Ising model on the triangular lattice: how to share the energy among clusters

The infinite triangular lattice consists of the integer points (x, y), with metric R² = x² + xy + y². Each site has a spin σ = ±1, and H = Σ J σᵢσⱼ − Σ h σᵢ, counting each pair once, with couplings labelled by symmetry class.

class | R² | example | pairs per site
1 | 1 | (0,0) to (1,0) | 3
2 | 3 | (0,0) to (1,1) | 3
3 | 4 | (0,0) to (2,0) | 3

Bound the ground-state energy per site, E₀, for (J₁, J₂, J₃, h) = (8, 3, 2, 14), (8, 3, 1, 29) and (12, 7, 13, 25).

Lower bounds given as decimals are rounded down. Gaps come from the printed bounds.

With spatial averages M = ⟨σ⟩ and C = ⟨σᵢσⱼ⟩, the energy per site is E = 3J₁C₁ + 3J₂C₂ + 3J₃C₃ − hM. If a cluster's energy ε averages to E over its symmetry images, then E₀ ≥ min ε. Equal shares divide each coefficient by the number of such terms in the cluster. Optimized shares, from a linear program, move weight between terms that are congruent under the lattice's symmetries. Consistent marginals also allow differences of congruent products that are not in H, which average to zero too. Every bound is checked exactly on all states. The clusters need not be nested, and a site's letter also stands for its value.

sites | cluster | terms in M, C₁, C₂, C₃ | states up to symmetry
7 | a (1,0), b (2,0), c (0,1), d (1,1), e (2,1), f (0,2), g (1,2) | 7, 12, 6, 3 | 26
8 | a (1,−1), b (0,0), c (1,0), d (2,0), e (−1,1), f (0,1), g (1,1), k (0,2) | 8, 13, 7, 6 | 84
10 | a (1,−1), b (2,−1), c (0,0), d (1,0), e (2,0), f (0,1), g (1,1), k (2,1), l (0,2), m (1,2) | 10, 19, 11, 8 | 312
13 | a (2,−1), b (0,0), c (1,0), d (2,0), e (3,0), f (0,1), g (1,1), k (2,1), l (−1,2), m (0,2), o (1,2), p (2,2), r (0,3) | 13, 24, 18, 15 | 828

The 7-site cluster can be checked by hand. The table below lists its states up to symmetry, with their sums of the terms in M, C₁, C₂, C₃, and their energies.
For (8, 3, 2, 14), equal shares for (M, C₁, C₂, C₃) are (−2, 2, 3/2, 2), which gives ε₁ ≥ −11. Adding (1/14)(a + b + c + e + f + g) − (3/7)d − (1/2)(ab + ac + be + cf + eg + fg) + (1/2)(ad + bd + cd + de + df + dg), which averages to 0, gives ε₁′ ≥ −59/7.
For (8, 3, 1, 29), equal shares are (−29/7, 2, 3/2, 1), which gives ε₂ ≥ −87/7. Adding (10/21)(a + b + c + e + f + g) − (20/7)d − (2/3)(ab + ac + be + cf + eg + fg) + (2/3)(ad + bd + cd + de + df + dg), which averages to 0, gives ε₂′ ≥ −35/3.
For (12, 7, 13, 25), equal shares are (−25/7, 3, 7/2, 13), which gives ε₃ ≥ −305/7. Adding −(25/42)(a + b + c + e + f + g) + (25/7)d + (1/2)(ab + ac + be + cf + eg + fg) − (1/2)(ad + bd + cd + de + df + dg), which averages to 0, gives ε₃′ ≥ −39.

abcdefg | sums of its terms | 2ε₁ | 7ε₁′ | 14ε₂ | 3ε₂′ | 14ε₃ | 3ε₃′
+++++++ | 7, 12, 6, 3 | 50 | 175 | 98 | 21 | 994 | 213
++++++− | 5, 6, 2, 1 | 14 | 55 | −66 | −13 | 282 | 61
+++++−− | 3, 4, −2, −1 | −6 | −23 | −118 | −31 | −262 | −49
++++−−+ | 3, 0, 2, −1 | −10 | −23 | −146 | −29 | −234 | −49
++++−−− | 1, 2, −2, −3 | −14 | −59 | −86 | −31 | −610 | −117
+++−+++ | 5, 0, 6, 3 | 10 | −1 | −122 | −33 | 590 | 123
+++−++− | 3, −2, 2, 1 | −10 | −51 | −174 | −35 | 46 | 1
+++−+−− | 1, 0, −2, −1 | −14 | −59 | −114 | −21 | −330 | −79
+++−−−+ | 1, −4, 2, −1 | −18 | −59 | −142 | −19 | −302 | −79
+++−−−− | −1, 2, −2, −3 | −6 | −25 | 30 | 11 | −510 | −117
++−+−++ | 3, 0, −2, 3 | −6 | −9 | −174 | −35 | 298 | 65
++−+−+− | 1, −2, −2, 1 | −14 | −45 | −142 | −35 | −50 | −3
++−+−−− | −1, 0, −2, −1 | −6 | −39 | 2 | −19 | −230 | −29
++−−−++ | 1, −4, −2, 3 | −14 | −45 | −170 | −25 | 230 | 35
++−−−+− | −1, −2, −2, 1 | −6 | −11 | −26 | 7 | 50 | −3
++−−−−− | −3, 4, −2, −1 | 18 | 65 | 230 | 55 | 38 | 1
+−−+++− | 1, −6, 6, −3 | −22 | −59 | −142 | −27 | −554 | −117
+−−++−− | −1, −4, 2, −1 | −10 | −39 | −26 | −17 | −202 | −29
+−−+−−+ | −1, −4, −2, 3 | −6 | −25 | −54 | −23 | 330 | 85
+−−+−−− | −3, −2, 2, 1 | 14 | 23 | 174 | 11 | 346 | 101
+−−−++− | −1, −6, 6, −3 | −14 | −25 | −26 | 15 | −454 | −117
+−−−+−− | −3, 0, 2, −1 | 14 | 65 | 202 | 57 | 66 | 1
+−−−−−+ | −3, 0, −2, 3 | 18 | 79 | 174 | 51 | 598 | 115
+−−−−−− | −5, 6, 2, 1 | 54 | 197 | 514 | 117 | 782 | 161
−−−+−−− | −5, 0, 6, 3 | 50 | 127 | 458 | 57 | 1090 | 273
−−−−−−− | −7, 12, 6, 3 | 106 | 371 | 910 | 195 | 1694 | 363

For (8, 3, 2, 14), take σ = −1 only where 2x − y ≡ 0, 1, 5 mod 7 (7-site √7×√7 cell). Its moments (M, C₁, C₂, C₃) are (1/7, −1/7, −1/7, −1/7), so E₀ ≤ −53/7. The table gives a lowest state of each cluster under equal shares, and its lower bounds. Gaps, in brackets, are relative to the ordering energy (a uniformly random configuration’s energy minus this one’s), 53/7. An entry “same” repeats the bound to its left.

sites | lowest state | equal | optimized | marginals
7 | +−−+++− | −11 (45%) | −59/7 (11%) | same
8 | ++−++−−+ | −1983/182 (44%) | −71/9 (4.2%) | −149/19 (3.6%)
10 | +++−−−−+++ | −11.155 (47%) | −53/7 | same
13 | ++−+−−+++−−++ | −626/65 (27%) | −53/7 | same

So E₀ = −53/7. On 7 sites equal shares pick +−−+++−, which, averaged over the cluster's symmetries, gives ⟨ad⟩ = 0 but ⟨ab⟩ = −1, although these are congruent. On 8 sites optimized shares still allow ++−++−++ (1/9), ++−+−+−+ (4/9), +−+−−+−+ (2/9) and −++−−−+− (2/9), which give ⟨abf⟩ = 1/9 but ⟨acd⟩ = −7/9.

For (8, 3, 1, 29), take σ = −1 only where 2x − y ≡ 0, 2 mod 6 (6-site cell). Its moments are (1/3, −1/9, −1/9, 5/9), so E₀ ≤ −35/3. Gaps, in brackets, are relative to the ordering energy, 35/3.

sites | lowest state | equal | optimized | marginals
7 | +++−++− | −87/7 (6.5%) | −35/3 | same
8 | ++−++−++ | −3335/182 (57%) | −85/7 (4.1%) | −181/15 (3.4%)
10 | +++−+−−+++ | −15.318 (31%) | −35/3 | same
13 | +++++−−−+++++ | −989/65 (30%) | −35/3 | same

So E₀ = −35/3. On 7 sites equal shares pick +++−++−, which gives ⟨d⟩ = −1 but ⟨a⟩ = 2/3.

For (12, 7, 13, 25), take σ = −1 only where x − y ≡ 0, 1 mod 5 (5-site cell). Its moments are (1/5, −1/15, −1/15, −1/3), so E₀ ≤ −109/5. Gaps, in brackets, are relative to the ordering energy, 109/5.

sites | lowest state | equal | optimized | marginals
7 | ++++−−− | −305/7 (99.9%) | −39 (79%) | same
8 | +++−−+−+ | −1325/52 (17%) | −185/8 (6.1%) | −111/5 (1.8%)
10 | +++−−−−+++ | −35.941 (65%) | −199/9 (1.4%) | −109/5
13 | +++−−−+−−−+++ | −5393/195 (27%) | −109/5 | same

So E₀ = −109/5.

The linear programs for the two largest clusters took 0.3 s on 10 sites and 0.6 s on 13 sites.